Electron capture from Be³⁺ (n = 4) into Na¹⁰⁺ (n = 9)

An electron in ℝ³ has H = −½Δ − 11/r_A − 4/r_B in atomic units, with A and B fixed R apart. In ξ = (r_A+r_B)/R and η = (r_B−r_A)/R, the level 11mσ of NaBe¹⁴⁺ has axial angular momentum m = 0, one node in ξ and 9 nodes in η, and 12nσ has one more in η (the names are those of the united atom). How close do their energies E come for 20 ≤ R ≤ 30?

Bounds are rounded outwards (lower ones down, upper ones up). Percentages and the tables' bounds on the gap come from the printed numbers.

A's n = 9 parabolic state with n₁ = 1, n₂ = 7 has E ≈ −121/162 − 4/R − 324/(11R²) − 182.1/R³, and B's n = 4 state with n₂ = 2 has E ≈ −1/2 − 11/R − 33/(2R²) + 99/(2R³). To order 1/R these uncertified curves meet at 7/(20/81) = 28.4, and with all their terms at 24.7. Their combinations have 7 + 2 = 9 or 10 nodes in η.

With E = −2p²/R², 2r_Ar_B(H−E) is the sum of X = −∂(ξ²−1)∂ + p²(ξ²−1) − 15Rξ on ξ > 1 and Y = −∂(1−η²)∂ + p²(1−η²) − 7Rη on |η| < 1. Both levels use X's second eigenvalue α, with Y's tenth or eleventh β. Those never coincide, so 11mσ and 12nσ can't cross. As α + β grows with p and vanishes at a level, the level is above a trial energy exactly when α + β > 0 there. On Laguerre and Legendre series, X and Y are diagonal plus a sum of squares. Dropping the squares beyond a cut gives exact floors under α and β, and zeroing the coefficients beyond it gives ceilings.
At R = 24.8 and p = 17.32, 11mσ has α ≤ −298.9 and β ≤ 298.3, so α + β ≤ −0.6, and 12nσ has α ≥ −299.0 and β ≥ 299.4, so α + β ≥ 0.4. In Y, 300.0(1−η²) − 173.6η crests at η = −0.29 with the value 325.1, 26.8 above 11mσ's β ≈ 298.3, so the electron has to tunnel from B to A.

At 24.8, cuts at N Laguerre and L Legendre terms give:
N | L | 11mσ | 12nσ | apart by at least | time
3 | 16 | [−1.91, −0.97] | [−1.74, −0.87] | overlap | 10 ms
3 | 18 | [−1.42, −0.97] | [−1.36, −0.90] | overlap | 10 ms
4 | 20 | [−1.18, −0.97] | [−1.13, −0.94] | overlap | 10 ms
4 | 23 | [−0.995, −0.975] | [−0.976, −0.970] | overlap | 10 ms
4 | 26 | [−0.9793, −0.9778] | [−0.9745, −0.9730] | 0.0033 | 20 ms
5 | 29 | [−0.97797, −0.97794] | [−0.97318, −0.97316] | 0.00476 | 20 ms

From 20 to 30 the two trade places. The last column has each one's probability (uncertified) of being on B's side of the crest in Y's potential.
R | 11mσ | 12nσ | gap ≤ | on B
20 | [−1.110, −1.109] | [−1.056, −1.055] | 0.055 | 0.79, 0.25
23.5 | [−1.006, −1.005] | [−0.994, −0.993] | 0.013 | 0.81, 0.19
24.4 | [−0.9856, −0.9855] | [−0.9799, −0.9798] | 0.0058 | 0.60, 0.40
24.8 | [−0.977949, −0.977948] | [−0.973163, −0.973162] | 0.00479 | 0.32, 0.68
25.2 | [−0.9717, −0.9716] | [−0.9659, −0.9658] | 0.0059 | 0.10, 0.89
26 | [−0.962, −0.961] | [−0.951, −0.950] | 0.012 | 0.01, 0.99
30 | [−0.923, −0.922] | [−0.887, −0.886] | 0.037 | <0.01, >0.99

A table says nothing between its rows, but the product RE falls as R grows, by the virial theorem. So on a stretch [x, y] the gap is at least (y × 12nσ's floor at y − x × 11mσ's ceiling at x)/y. For instance,
on [28.9, 30], (28.9×0.931 − 30×0.887)/30 ≥ 0.00986;
on [28, 28.9], (28×0.939 − 28.9×0.903)/28.9 ≥ 0.00675;
on [27.31, 28], (27.31×0.946 − 28×0.916)/28 ≥ 0.00668;
on [24.818, 24.883], (24.818×0.9776 − 24.883×0.9717)/24.883 ≥ 0.00334;
on [24.754, 24.818], (24.754×0.9787 − 24.818×0.9729)/24.818 ≥ 0.00327;
on [24.689, 24.754], (24.689×0.9799 − 24.754×0.974)/24.754 ≥ 0.00332;
on [20.4, 21.56], (20.4×1.095 − 21.56×1.027)/21.56 ≥ 0.00908;
on [20, 20.4], (20×1.109 − 20.4×1.049)/20.4 ≥ 0.0382.
32 stretches prove a gap of at least 0.00300, 64 stretches (1.6 s) prove 0.00440, and 126 stretches (2.5 s) prove 0.00470. So the least gap is in [0.00470, 0.00479], which fixes it to 1.9%; its top end is 0.96% of Be³⁺'s n = 4 binding energy.

The slopes of the two series differ by 7/R² − 25.9/R³ − 695/R⁴ = 0.00785 at R = 24.8. With that, Landau–Zener theory (no bound) gives even odds of capture in one passage at the radial speed π(0.00479)²/(2 ln 2 × 0.00785) = 0.0066.